Bazley against Temple for masses 3, 1 and 50 and charges −3/4, −1 and 2

In the 3D continuum (ħ = 1), three particles with masses 3, 1 and 50 and charges −3/4, −1 and 2 have
H = p₁²/6 + p₂²/2 + p₃²/100 + 3/(4r₁₂) − 3/(2r₁₃) − 2/r₂₃.
E is the bottom of the spectrum at zero total momentum.

Final and intermediate bounds are rounded outwards (lower ones down, upper ones up), with the masses around a fixed centre rounded up. Gaps come from the printed bounds.

1. Bazley's projection. Since p₃² = (p₁ + p₂)² = 2p₁²/3 − 2p₂² + 3((1/3)p₁ + p₂)², the kinetic energy is at least that of masses 2.89 and 1.05 around a fixed centre. Without 3/(4r₁₂) the ground state is exp(−4.335r₁₃ − 2.1r₂₃), at −3.25125 − 2.1 = −5.35125, and the next level is 1.575 higher. That alone gives E ≥ −5.352. The bare ground state has ⟨r₁₂⟩ = 3/8.67 + 3/4.2 − (3·4.335² + 7·4.335·2.1 + 3·2.1²)/(2·6.435³) ≤ 0.8102, so by Cauchy–Schwarz 3/(4r₁₂) is at least (3/4)/0.8102 times its projector. That lifts this one state and leaves the next level where it is.
E ≥ −5.35125 + min((3/4)/0.8102, 1.575) ≥ −4.426. It also shows that H's second level is at least −3.777.

2. Unscreened exponents. For ψ = exp(−4.25r₁₃ − 1.96r₂₃),
Hψ/ψ = −15450773/3000000 + 1/(600r₁₃) − 0.0008/r₂₃ + 3/(4r₁₂) − 0.1666·cos θ, with θ the angle at 3.
1/r₁₃ has mean and standard deviation 4.25, and 1/r₂₃ has 1.96; cos θ has mean 0 and variance 1/3. These are independent. Particle 2's cloud has the potential 1/r − (1.96 + 1/r)e^(−3.92r), and ⟨1/r₁₂²⟩ = ∫k dk/((1 + k²/72.25)(1 + k²/15.3664))².
⟨1/r₁₂⟩ = 4.25·1.96·(4.25² + 3·4.25·1.96 + 1.96²)/6.21³ ≈ 1.63113
⟨1/r₁₂²⟩ = 2·8.33²·21.9041/14.2209² − 8·8.33⁴·ln(4.25/1.96)/14.2209³ ≈ 4.66502, so Var(1/r₁₂) ≈ 2.0044
⟨1/(r₁₂r₁₃)⟩ = 4.25²·1.96·8.17/6.21² ≈ 7.50020, so their covariance is about 0.56790
⟨1/(r₁₂r₂₃)⟩ = 1.96²·4.25·10.46/6.21² ≈ 4.42843, so their covariance is about 1.2314
⟨cos θ/r₁₂⟩ = 8.33²/6.21³ ≈ 0.28974
H's mean is −15450773/3000000 + (1/600)·4.25 − 0.0008·1.96 + (3/4)·1.63113, between −3.922 and −3.921, so E ≤ −3.921. Its variance, about ((1/600)·4.25)² + (0.0008·1.96)² + 0.1666²/3 + (9/16)·2.0044 + 0.0025·0.56790 − 0.0012·1.2314 − 0.2499·0.28974, is at most 1.065.
Temple's inequality, mean − variance/(second level − mean), gives E ≥ −3.922 − 1.065/(3.921 − 3.777) ≥ −11.318.

3. Screened exponents. For ψ = exp(−4.1r₁₃ − 1.4r₂₃),
Hψ/ψ = −119081/30000 − 77/(1500r₁₃) − 0.572/r₂₃ + 3/(4r₁₂) − 0.1148·cos θ.
1/r₁₃ has mean and standard deviation 4.1, and 1/r₂₃ has 1.4.
⟨1/r₁₂⟩ = 4.1·1.4·(4.1² + 3·4.1·1.4 + 1.4²)/5.5³ ≈ 1.2416685
⟨1/r₁₂²⟩ = 2·5.74²·18.77/14.85² − 8·5.74⁴·ln(4.1/1.4)/14.85³ ≈ 2.7592254, so Var(1/r₁₂) ≈ 1.2175
⟨1/(r₁₂r₁₃)⟩ = 4.1²·1.4·6.9/5.5² ≈ 5.3680860, so their covariance is about 0.27725
⟨1/(r₁₂r₂₃)⟩ = 1.4²·4.1·9.6/5.5² ≈ 2.5502678, so their covariance is about 0.81193
⟨cos θ/r₁₂⟩ = 5.74²/5.5³ ≈ 0.19803
H's mean is −119081/30000 − (77/1500)·4.1 − 0.572·1.4 + (3/4)·1.2416685, between −4.050 and −4.049, so E ≤ −4.049. Its variance, about ((77/1500)·4.1)² + (0.572·1.4)² + 0.1148²/3 + (9/16)·1.2175 − 0.077·0.27725 − 0.858·0.81193 − 0.1722·0.19803, is at most 0.6228.
Temple's inequality gives E ≥ −4.050 − 0.6228/(4.049 − 3.777) = −4311/680 ≥ −6.340.

4. Retuned exponents, aimed at Temple's bound. For ψ = exp(−4.2r₁₃ − 1.44r₂₃),
Hψ/ψ = −4.173936 − 0.016/r₁₃ − 0.5312/r₂₃ + 3/(4r₁₂) − 0.12096·cos θ.
1/r₁₃ has mean and standard deviation 4.2, and 1/r₂₃ has 1.44.
⟨1/r₁₂⟩ = 4.2·1.44·(4.2² + 3·4.2·1.44 + 1.44²)/5.64³ ≈ 1.2762259
⟨1/r₁₂²⟩ = 2·6.048²·19.7136/15.5664² − 8·6.048⁴·ln(4.2/1.44)/15.5664³ ≈ 2.9140946, so Var(1/r₁₂) ≈ 1.2853
⟨1/(r₁₂r₁₃)⟩ = 4.2²·1.44·7.08/5.64² ≈ 5.6537438, so their covariance is about 0.29360
⟨1/(r₁₂r₂₃)⟩ = 1.44²·4.2·9.84/5.64² ≈ 2.6940842, so their covariance is about 0.85632
⟨cos θ/r₁₂⟩ = 6.048²/5.64³ ≈ 0.20389
H's mean is −4.173936 − 0.016·4.2 − 0.5312·1.44 + (3/4)·1.2762259, between −4.049 and −4.048, so E ≤ −4.048. Its variance, about (0.016·4.2)² + (0.5312·1.44)² + 0.12096²/3 + (9/16)·1.2853 − 0.024·0.29360 − 0.7968·0.85632 − 0.18144·0.20389, is at most 0.5912.
Temple's inequality gives E ≥ −4.049 − 0.5912/(4.048 − 3.777) ≥ −6.231.

Result: −4.426 ≤ E ≤ −4.049. Relative to the trial state's total binding, 4.049, the gaps are 32.2% (no repulsion), 9.3% (Bazley), 180% (Temple, unscreened exponents), 56.6% (Temple, screened exponents) and 53.9% (Temple, retuned exponents). A large basis gives −4.071 (uncertified), 0.355 above the lower bound and 0.022 below the upper. By Eckart's inequality, the ground state's weight in exp(−4.1r₁₃ − 1.4r₂₃) is at least (4.049 − 3.777)/(4.426 − 3.777) ≥ 0.41.

Second case. Three particles with masses 3, 1 and 50 and charges −1, −1 and 3 have
H = p₁²/6 + p₂²/2 + p₃²/100 + 1/r₁₂ − 3/r₁₃ − 3/r₂₃.

1. Bazley's projection. Since p₃² = (p₁ + p₂)² = 2p₁²/3 − 2p₂² + 3((1/3)p₁ + p₂)², the kinetic energy is at least that of masses 2.89 and 1.05 around a fixed centre. Without 1/r₁₂ the ground state is exp(−8.67r₁₃ − 3.15r₂₃), at −13.005 − 4.725 = −17.73, and the next level is 3.54375 higher. That alone gives E ≥ −17.73. The bare ground state has ⟨r₁₂⟩ = 3/17.34 + 3/6.3 − (3·8.67² + 7·8.67·3.15 + 3·3.15²)/(2·11.82³) ≤ 0.5141, so by Cauchy–Schwarz 1/r₁₂ is at least 1/0.5141 times its projector.
E ≥ −17.73 + min(1/0.5141, 3.54375) ≥ −15.785. It also shows that H's second level is at least −14.187.

2. Unscreened exponents. For ψ = exp(−8.49r₁₃ − 2.94r₂₃),
Hψ/ψ = −17.142387 − 0.0002/r₁₃ − 0.0012/r₂₃ + 1/r₁₂ − 0.499212·cos θ, with θ the angle at 3.
1/r₁₃ has mean and standard deviation 8.49, and 1/r₂₃ has 2.94; cos θ has mean 0 and variance 1/3. These are independent. Particle 2's cloud has the potential 1/r − (2.94 + 1/r)e^(−5.88r), and ⟨1/r₁₂²⟩ = ∫k dk/((1 + k²/288.3204)(1 + k²/34.5744))².
⟨1/r₁₂⟩ = 8.49·2.94·(8.49² + 3·8.49·2.94 + 2.94²)/11.43³ ≈ 2.601006
⟨1/r₁₂²⟩ = 2·24.9606²·80.7237/63.4365² − 8·24.9606⁴·ln(8.49/2.94)/63.4365³ ≈ 12.09540, so Var(1/r₁₂) ≈ 5.3302
⟨1/(r₁₂r₁₃)⟩ = 8.49²·2.94·14.37/11.43² ≈ 23.30918, so their covariance is about 1.2266
⟨1/(r₁₂r₂₃)⟩ = 2.94²·8.49·19.92/11.43² ≈ 11.18920, so their covariance is about 3.5422
⟨cos θ/r₁₂⟩ = 24.9606²/11.43³ ≈ 0.41723
H's mean is −17.142387 − 0.0002·8.49 − 0.0012·2.94 + 2.601006, between −14.547 and −14.546, so E ≤ −14.546. Its variance, about (0.0002·8.49)² + (0.0012·2.94)² + 0.499212²/3 + 5.3302 − 0.0004·1.2266 − 0.0024·3.5422 − 0.998424·0.41723, is at most 4.988.
Temple's inequality, mean − variance/(second level − mean), gives E ≥ −14.547 − 4.988/(14.546 − 14.187) ≥ −28.442.

3. Screened exponents. For ψ = exp(−8.4r₁₃ − 2.1r₂₃),
Hψ/ψ = −14.7147 − 0.032/r₁₃ − 0.858/r₂₃ + 1/r₁₂ − 0.3528·cos θ.
1/r₁₃ has mean and standard deviation 8.4, and 1/r₂₃ has 2.1.
⟨1/r₁₂⟩ = 8.4·2.1·(8.4² + 3·8.4·2.1 + 2.1²)/10.5³ = 1.9488
⟨1/r₁₂²⟩ = 2·17.64²·74.97/66.15² − 8·17.64⁴·ln(8.4/2.1)/66.15³ ≈ 6.95260, so Var(1/r₁₂) ≈ 3.1548
⟨1/(r₁₂r₁₃)⟩ = 8.4²·2.1·12.6/10.5² = 16.9344, so their covariance is about 0.56448
⟨1/(r₁₂r₂₃)⟩ = 2.1²·8.4·18.9/10.5² = 6.3504, so their covariance is about 2.2579
⟨cos θ/r₁₂⟩ = 17.64²/10.5³ = 0.2688
H's mean is −14.7147 − 0.032·8.4 − 0.858·2.1 + 1.9488, between −14.837 and −14.836, so E ≤ −14.836. Its variance, about (0.032·8.4)² + (0.858·2.1)² + 0.3528²/3 + 3.1548 − 0.064·0.56448 − 1.716·2.2579 − 0.7056·0.2688, is at most 2.415.
Temple's inequality gives E ≥ −14.837 − 2.415/(14.836 − 14.187) ≥ −18.559.

Result: −15.785 ≤ E ≤ −14.836. Relative to the trial state's total binding, 14.836, the gaps are 19.5% (no repulsion), 6.4% (Bazley), 91.7% (Temple, unscreened exponents) and 25.1% (Temple, screened exponents). A large basis gives −14.860 (uncertified). By Eckart's inequality, the ground state's weight in exp(−8.4r₁₃ − 2.1r₂₃) is at least (14.836 − 14.187)/(15.785 − 14.187) ≥ 0.40.